Density-matrix bounds for HOF and a second HOF at infinite separation

A is hypofluorous acid (HOF). The model geometry is Cs, with these bond lengths in Å: O–F 1.40; O–H 0.97. Angle: H–O–F 99°. H_A is its Coulomb Hamiltonian in the natural orbitals of a ¹A′ CASSCF(4,4)/cc-pVDZ solution (Cs labels), with 7 inner orbitals (5 a′, 2 a″) kept full. It is counted from the determinant with occupations |2200⟩, at −174.7439 hartree.
1 (a′): σ(O–H); O 2p 65%, H 1s 28%
2 (a′): σ(O–F); F 2p 56%, O 2p 42%
3 (a′): σ*(O–F); O 2p 50%, F 2p 39%
4 (a′): σ*(O–H); H 1s 60%, O 2p 22%, non-valence 10%

B is a copy of A, with orbitals 5 to 8.

E is the lowest energy, in millihartree (mEh), of H = H_A + H_B with 8 electrons, in any spin and shared in any way between these fixed orbitals. This finite model is defined by its integrals in double precision, and its lower bounds say nothing about the continuum. Does a lower bound for the whole equal the sum of those for the parts?

Energy bounds are rounded outwards (lower ones down, upper ones up). The gaps and percentages that follow come from the printed numbers.

⟨H⟩ is linear in the one- and two-electron density matrices (the moments), so its minimum under conditions that every state obeys is a lower bound, here certified in interval arithmetic. The minimizing moments are called the optimum. With annihilators a, occupations n = a†a and their total N, ⟨Y†Y⟩ ≥ 0 for any linear combination Y of monomials aa (D), a†a† (Q) or a†a (G). For aaa (T1) or a†aa (T2), the three-electron terms cancel in ⟨Y†Y + YY†⟩ ≥ 0. T2′ is ⟨Y†Y + CC†⟩ ≥ 0, where C is of type a†aa and Y adds single annihilators to it.

With 4 electrons, A's lowest singlet has the leading weights |2200⟩ 0.949, |2020⟩ 0.037, |0202⟩ 0.0092, |1111⟩ 0.0032. H conserves N_A, the number of electrons on A, so each part can be bounded alone at each charge, by DQG from below and full CI from above.
N_A | charges | spins of the trial states | E_A in | E_B in | sum in
2 | HOF²⁺ + HOF²⁻ | 1, 0 | [1995.3, 1995.4] | [1277.5, 1277.6] | [3272.8, 3273.0]
3 | HOF⁺ + HOF⁻ | 1/2, 1/2 | [666.5, 669.6] | [248.8, 250.6] | [915.3, 920.2]
4 | HOF + HOF | 0, 0 | [−84.942, −82.453] | [−84.942, −82.453] | [−169.884, −164.906]
5 | HOF⁻ + HOF⁺ | 1/2, 1/2 | [248.8, 250.6] | [666.5, 669.6] | [915.3, 920.2]
6 | HOF²⁻ + HOF²⁺ | 0, 1 | [1277.5, 1277.6] | [1995.3, 1995.4] | [3272.8, 3273.0]
By the same method, the other splits lie above 6929. So −169.884 ≤ E ≤ −164.906, and this model's lowest split is HOF + HOF. T1 and T2′ on each part raise the lower bound to −164.972. The trial energy of HOF⁺ + HOF⁻ is 1085.106 mEh higher. This transfer energy is not the real species', since the orbitals were optimized for HOF + HOF, and favour those charges. The correlation energy, −E, is thus 164.906 mEh.

Now bound all 8 orbitals together, with spin-averaged moments and only ⟨X(N − 8)⟩ = 0 for X = 1 or a†a. The integer cuts are ⟨(N_A − j)(N_A − j − 1)⟩ ≥ 0 for whole j, which hold since no integer lies between j and j + 1. Gaps are to the numerically exact trial energy, −164.906. The last four columns are rounded, uncertified moments of each optimum.
conditions | E ≥ | gap over correlation energy | seconds | ⟨N_A⟩ | its variance | ⟨H_A⟩ | ⟨H_B⟩
DQ | −3825 | 2220% | 0.09 | 4.000 | −12.000 | −1912.4 | −1912.4
DQ, and variance ≥ 0 | −380 | 130% | 0.1 | 4.000 | 0.000 | −189.7 | −189.7
DQG | −170.10 | 3.1% | 0.3 | 4.000 | 0.000 | −85.0 | −85.0
DQG+T1 | −165.544 | 0.39% | 0.7 | 4.000 | 0.000 | −82.8 | −82.8
DQG, plus T1 and T2′ on each part | −164.984 | 0.047% | 0.6 | 4.000 | 0.000 | −82.5 | −82.5
DQG+T1+T2′ | −164.971 | 0.039% | 6.8 | 4.000 | 0.000 | −82.5 | −82.5
DQG and integer cuts | −170.10 | 3.1% | 0.3 | 4.000 | 0.000 | −85.0 | −85.0
DQG+T1+T2′ and integer cuts | −164.971 | 0.039% | 5.8 | 4.000 | 0.000 | −82.5 | −82.5

DQ allows a negative variance, which G forbids with Y = N_A − 4.000. Variance ≥ 0 alone brings 94% of G's gain. DQG on the whole is 0.216 mEh (0.13% of the correlation energy) below DQG on the parts. Its occupations are 1.97, 1.92, 0.08, 0.03, 1.97, 1.92, 0.08, 0.03, against 1.98, 1.92, 0.08, 0.02, 1.98, 1.92, 0.08, 0.02 in Ψ, the product of the two trial states, each averaged over its spin.

The DQ optimum violates G across the two parts, for example on orbitals 1 [A: σ(O–H)], 2 [A: σ(O–F)] and 8 [B: σ*(O–H)]. Take Y₁ = n₁↑, Y₂ = n₂↑ and Y₃ = n₈↓.
rounded mean of | Ψ | DQ
Y₁†Y₁ = n₁↑ | 0.988 | 0.500
Y₂†Y₂ = n₂↑ | 0.960 | 0.500
Y₃†Y₃ = n₈↓ | 0.011 | 0.500
Y₁†Y₂ = n₁↑n₂↑ | 0.950 | 0.000
Y₁†Y₃ = n₁↑n₈↓ | 0.011 | 0.591
Y₂†Y₃ = n₂↑n₈↓ | 0.011 | 0.578
For Y = Y₁ + Y₂ − Y₃, the last column gives ⟨Y†Y⟩ = 0.500 + 0.500 + 0.500 + 2×0.000 − 2×0.591 − 2×0.578 = −0.838, against 3.815 in Ψ. Adding this 3×3 block gains next to nothing.